Rydberg blockade on a 36-site patch of the square lattice, at detuning Δ = 4

36 atoms sit on a square grid of spacing 1 (dots are empty):
  1  2  3  4  5  .  .
  6  7  8  9 10 11  .
 12 13 14 15 16 17 18
 19 20 21 22 23 24 25
 26 27 28 29 30 31  .
 32 33 34 35 36  .  .
A radius of 1.2 blockades 59 pairs. No such pair may be doubly excited. In units of half the Rabi frequency, H = −Σ σˣᵢ − Δk on the allowed configurations, where k counts excited atoms and Δ = 4. Bound the lowest energy E₀.

Bounds, including those on Hψ/ψ, ⟨k⟩ and the cliques' levels, are rounded outwards (lower ones down, upper ones up). Widths come from the printed bounds.

Keeping the blockade only inside the cliques {1,6}, {2,3}, {4,9}, {5,10}, {7,13}, {8,14}, {11,17}, {12,19}, {15,16}, {18,25}, {20,21}, {22,23}, {24,31}, {26,27}, {28,29}, {30,36}, {32,33}, {34,35} enlarges the space, which can only lower the energy. Each clique is then a superatom whose drive grows as √size, with lowest level −(4 + √(16 + 4×2))/2 > −4.45, so E₀ ≥ −18×4.45 = −80.1. Keeping it inside the larger parts {1…18} and {19…36}, with 3513 and 3513 states, certified diagonalization gives E₀ ≥ −42.361 − 42.361 = −84.722.

Off-diagonal elements are ≤ 0, so E₀ ≥ min Hψ/ψ for any ψ > 0 (Barta). The N(k) configurations with k excitations leave at most F(k) atoms free to be excited. Take ψ = 2.2ᵏ. Then Hψ/ψ (last column) is lowest for an excited set that leaves the most free:
k | N | F | −k/2.2 − 4k − 2.2F ≥
0 | 1 | 36 | −79.2
1 | 36 | 33 | −77.06
2 | 571 | 31 | −77.11
3 | 5280 | 29 | −77.17
4 | 31,763 | 26 | −75.02
5 | 131,462 | 24 | −75.08
6 | 386,457 | 22 | −75.13
7 | 822,298 | 20 | −75.19
8 | 1,280,613 | 18 | −75.24
9 | 1,468,690 | 16 | −75.3
10 | 1,243,867 | 14 | −75.35
11 | 778,386 | 12 | −75.4
12 | 359,607 | 10 | −75.46
13 | 122,372 | 8 | −75.51
14 | 30,470 | 7 | −77.77
15 | 5440 | 5 | −77.82
16 | 662 | 3 | −77.88
17 | 50 | 1 | −77.93
18 | 2 | 0 | −80.19
So this ψ gives E₀ ≥ −80.19. From above, ψ = 6.3ᵏ weights the rows by N×39.69ᵏ, mostly k = 15 (2.3%), k = 16 (11.1%), k = 17 (33.3%) and k = 18 (52.9%). The unrounded weights give ⟨k⟩ ≥ 17.360, so E₀ ≤ −(4 + 2/6.3)⟨k⟩ ≤ −74.95.

Now let ψ be any function of k. Barta gives E₀ ≥ −78.04 if every ratio r(k) = ψ(k+1)/ψ(k) has F(k)r(k) ≤ 78.04 − 4k − k/r(k−1). Rounding each down:
  r(0) = 78.04/36 → 2.1677
  r(1) = (78.04 − 4 − 1/2.1677)/33 → 2.2296
  r(2) = (78.04 − 8 − 2/2.2296)/31 → 2.2304
  r(3) = (78.04 − 12 − 3/2.2304)/29 → 2.2308
  then 2.3171, 2.3284, 2.3392, 2.3523, 2.3688, 2.39, 2.4182, 2.4575, 2.5156, 2.609, 2.3819, 2.3485, 2.409, 2.9831
and finally 78.04 − 72 − 18/2.9831 ≈ 0.0060 ≥ 0. This is a tridiagonal eigenproblem with squared off-diagonals (k+1)F(k) = 36, 66, 93, 116, 130, 144, 154, 160, 162, 160, 154, 144, 130, 112, 105, 80, 51, 18. Rayleigh's upper bound replaces F(k) by its mean (k+1)N(k+1)/N(k), giving 36, 63.4, 83.2, 96.3, 103, 106, 104, 99.7, 92.9, 84.7, 75.7, 66.5, 57.5, 48.8, 40.2, 31.2, 21.8, 13.0.

Barta's and Rayleigh's bounds, each optimized separately, with parameters counted after symmetry and widths relative to the 2.95 that driving provably gains below −72:
  ψ(k), from the two tridiagonal eigenvalues (18 parameters): [−78.04, −74.95], 105%

Elsewhere ψ(k) gives [−7.90, −7.42] at Δ = −4, [−24.06, −19.22] at Δ = 0, [−47.31, −41.25] at Δ = 2 and [−360.92, −360.64] at Δ = 20. For large Δ the ends approach −18Δ − 18/Δ and −18Δ − 13.0/Δ.